Confinement by zero-point motion across flat valleys

(a) A particle in four dimensions has H = −∇² + V with V = x²z²/2 + y²z²/2 + y²u²/2 + 8z²u² (ħ²/2m = 1). E₀ is its lowest energy. V vanishes along every axis. Show that the spectrum is discrete all the same, and enclose E₀.
(b) As in (a), with V = x²z²/2 + 2y²z² + y²u²/2 + 8z²u².
(c) As in (a), with V = x²z²/2 + 18y²z² + y²u²/2 + 8z²u².

Bounds are rounded outwards (lower ones down, upper ones up), and the constant 1.018 is rounded down. Percentage gaps come from the rounded numbers as printed.

(a) Split each term 2kx²y² of V into equal halves. One borrows a share s of y's kinetic energy, with −s∂²/∂y² + kx²y² ≥ √(sk)|x|, and the other borrows likewise from x. What is left separates, and −μ∂²/∂x² + g|x| ≥ 1.018(μg²)^(1/3) by the first zero of Ai′. That operator has a discrete spectrum, so H has too.

Let x lend 9/25, y lend 4/25, z lend 4/25 and u lend 9/25 to each term that contains it. Then
  x: μ = 1 − (9/25) = 16/25, g = √((4/25)·(1/4)) = 1/5, μg² = 16/625
  y: μ = 1 − 2(4/25) = 17/25, g = √((4/25)·(1/4)) + √((9/25)·(1/4)) = 1/5 + 3/10 = 1/2, μg² = 17/100
  z: μ = 1 − 3(4/25) = 13/25, g = √((9/25)·(1/4)) + √((4/25)·(1/4)) + √((9/25)·4) = 3/10 + 1/5 + 6/5 = 17/10, μg² = 3757/2500
  u: μ = 1 − 2(9/25) = 7/25, g = √((4/25)·(1/4)) + √((4/25)·4) = 1/5 + 4/5 = 1, μg² = 7/25
so E₀ ≥ 1.018[(16/625)^(1/3) + (17/100)^(1/3) + (3757/2500)^(1/3) + (7/25)^(1/3)] > 2.69.

Upper bound. Let ψ² be Gaussian with variances (α, β, δ, ε) and mean 0, so that its kinetic energy is 1/(4α) + 1/(4β) + 1/(4δ) + 1/(4ε). Here ⟨V⟩ = αδ/2 + βδ/2 + βε/2 + 8δε. With α = 3/2, β = 1, δ = 1/4 and ε = 1/4, E₀ ≤ (1/6 + 1/4 + 1 + 1) + (3/16 + 1/8 + 1/8 + 1/2) = 161/48 < 3.36.

So 2.69 ≤ E₀ ≤ 3.36, a gap of 20% of the upper bound.

(b) Let x lend 25/64, y lend 1/4, z lend 9/64 and u lend 1/4 to each term that contains it. Then
  x: μ = 1 − (25/64) = 39/64, g = √((9/64)·(1/4)) = 3/16, μg² = 351/16384
  y: μ = 1 − 2(1/4) = 1/2, g = √((9/64)·1) + √((1/4)·(1/4)) = 3/8 + 1/4 = 5/8, μg² = 25/128
  z: μ = 1 − 3(9/64) = 37/64, g = √((25/64)·(1/4)) + √((1/4)·1) + √((1/4)·4) = 5/16 + 1/2 + 1 = 29/16, μg² = 31117/16384
  u: μ = 1 − 2(1/4) = 1/2, g = √((1/4)·(1/4)) + √((9/64)·4) = 1/4 + 3/4 = 1, μg² = 1/2
so E₀ ≥ 1.018[(351/16384)^(1/3) + (25/128)^(1/3) + (31117/16384)^(1/3) + (1/2)^(1/3)] > 2.94.

Upper bound. Here ⟨V⟩ = αδ/2 + 2βδ + βε/2 + 8δε. With α = 8/5, β = 3/5, δ = 1/5 and ε = 2/5, E₀ ≤ (5/32 + 5/12 + 5/4 + 5/8) + (4/25 + 6/25 + 3/25 + 16/25) = 8659/2400 < 3.61.

So 2.94 ≤ E₀ ≤ 3.61, a gap of 19% of the upper bound.

(c) Let x lend 25/64, y lend 1/4, z lend 9/64 and u lend 1/4 to each term that contains it. Then
  x: μ = 1 − (25/64) = 39/64, g = √((9/64)·(1/4)) = 3/16, μg² = 351/16384
  y: μ = 1 − 2(1/4) = 1/2, g = √((9/64)·9) + √((1/4)·(1/4)) = 9/8 + 1/4 = 11/8, μg² = 121/128
  z: μ = 1 − 3(9/64) = 37/64, g = √((25/64)·(1/4)) + √((1/4)·9) + √((1/4)·4) = 5/16 + 3/2 + 1 = 45/16, μg² = 74925/16384
  u: μ = 1 − 2(1/4) = 1/2, g = √((1/4)·(1/4)) + √((9/64)·4) = 1/4 + 3/4 = 1, μg² = 1/2
so E₀ ≥ 1.018[(351/16384)^(1/3) + (121/128)^(1/3) + (74925/16384)^(1/3) + (1/2)^(1/3)] > 3.77.

Upper bound. Here ⟨V⟩ = αδ/2 + 18βδ + βε/2 + 8δε. With α = 13/8, β = 1/4, δ = 3/16 and ε = 3/8, E₀ ≤ (2/13 + 1 + 4/3 + 2/3) + (39/256 + 27/32 + 3/64 + 9/16) = 15839/3328 < 4.76.

So 3.77 ≤ E₀ ≤ 4.76, a gap of 21% of the upper bound.